Supersymmetric fermions on a graph of seven sites and 13 bonds

Spinless fermions may not occupy both ends of a bond, and the bonds are 1–2, 1–3, 1–4, 2–3, 2–4, 2–5, 3–4, 3–6, 4–5, 4–6, 5–6, 5–7, 6–7. Pᵢ projects on the states with all neighbours of i empty, and H = Σᵢ λᵢ²Pᵢ + Σ λᵢλⱼ(Pᵢc†ᵢcⱼPⱼ + h.c.), the second sum over bonds. Find the lowest eigenvalue E₀, and the particle numbers N at which it occurs, for
  (a) λ = (1, 1, 1, 1, 1, 1, 1)
  (b) λ = (3, 1, 1, 3, 3, 1, 3)
  (c) λ = (1, 3, 3, 1, 2, 2, 1)
  (d) λ = (2, 1, 1, 1, 1, 1, 1)

(a) Q = Σ λᵢcᵢPᵢ has Q² = 0 and QQ† + Q†Q = H. So H ≥ 0, and Q pairs every state of positive energy with one of the other parity. Counting configurations by N gives Witten's index 1 − 7 + 8 = 2, so E₀ = 0. With kets listing the occupied sites, created in ascending order, Q|i⟩ = λᵢ|∅⟩ and
  Q|15⟩ = −|1⟩ + |5⟩; Q|16⟩ = −|1⟩ + |6⟩; Q|17⟩ = −|1⟩ + |7⟩; Q|26⟩ = −|2⟩ + |6⟩; Q|27⟩ = −|2⟩ + |7⟩; Q|35⟩ = −|3⟩ + |5⟩; Q|37⟩ = −|3⟩ + |7⟩; Q|47⟩ = −|4⟩ + |7⟩
On N = 1 to 2, Q has the ranks 1, 6, whatever the λ, as rescaling each ket by the product of its λᵢ shows. A sector has as many zero-energy states as configurations, minus the ranks of Q into it and out of it. At N = 2 the number of zero-energy states is 8 − 6 = 2, such as |16⟩ − |17⟩ − |26⟩ + |27⟩. On that state Q gives the coefficients −1 + 1 on |1⟩, 1 − 1 on |2⟩, 1 − 1 on |6⟩, −1 + 1 on |7⟩, and Q† finds no free site. All these sums vanish. So E₀ = 0, and it occurs only at N = 2.

(b) Now
  Q|15⟩ = −3|1⟩ + 3|5⟩; Q|16⟩ = −|1⟩ + 3|6⟩; Q|17⟩ = −3|1⟩ + 3|7⟩; Q|26⟩ = −|2⟩ + |6⟩; Q|27⟩ = −3|2⟩ + |7⟩; Q|35⟩ = −3|3⟩ + |5⟩; Q|37⟩ = −3|3⟩ + |7⟩; Q|47⟩ = −3|4⟩ + 3|7⟩
On N = 1 to 2, Q has the ranks 1, 6. At N = 2 the number of zero-energy states is 8 − 6 = 2, such as |15⟩ − |17⟩ − 3|35⟩ + 3|37⟩. On that state Q gives the coefficients −3 + 3 on |1⟩, 9 − 9 on |3⟩, 3 − 3 on |5⟩, −3 + 3 on |7⟩, and Q† finds no free site. All these sums vanish. So E₀ = 0, and it occurs only at N = 2.

(c) Now
  Q|15⟩ = −2|1⟩ + |5⟩; Q|16⟩ = −2|1⟩ + |6⟩; Q|17⟩ = −|1⟩ + |7⟩; Q|26⟩ = −2|2⟩ + 3|6⟩; Q|27⟩ = −|2⟩ + 3|7⟩; Q|35⟩ = −2|3⟩ + 3|5⟩; Q|37⟩ = −|3⟩ + 3|7⟩; Q|47⟩ = −|4⟩ + |7⟩
On N = 1 to 2, Q has the ranks 1, 6. At N = 2 the number of zero-energy states is 8 − 6 = 2, such as 3|16⟩ − 6|17⟩ − |26⟩ + 2|27⟩. On that state Q gives the coefficients −6 + 6 on |1⟩, 2 − 2 on |2⟩, 3 − 3 on |6⟩, −6 + 6 on |7⟩, and Q† finds no free site. All these sums vanish. So E₀ = 0, and it occurs only at N = 2.

(d) Now
  Q|15⟩ = −|1⟩ + 2|5⟩; Q|16⟩ = −|1⟩ + 2|6⟩; Q|17⟩ = −|1⟩ + 2|7⟩; Q|26⟩ = −|2⟩ + |6⟩; Q|27⟩ = −|2⟩ + |7⟩; Q|35⟩ = −|3⟩ + |5⟩; Q|37⟩ = −|3⟩ + |7⟩; Q|47⟩ = −|4⟩ + |7⟩
On N = 1 to 2, Q has the ranks 1, 6. At N = 2 the number of zero-energy states is 8 − 6 = 2, such as |16⟩ − |17⟩ − 2|26⟩ + 2|27⟩. On that state Q gives the coefficients −1 + 1 on |1⟩, 2 − 2 on |2⟩, 2 − 2 on |6⟩, −2 + 2 on |7⟩, and Q† finds no free site. All these sums vanish. So E₀ = 0, and it occurs only at N = 2.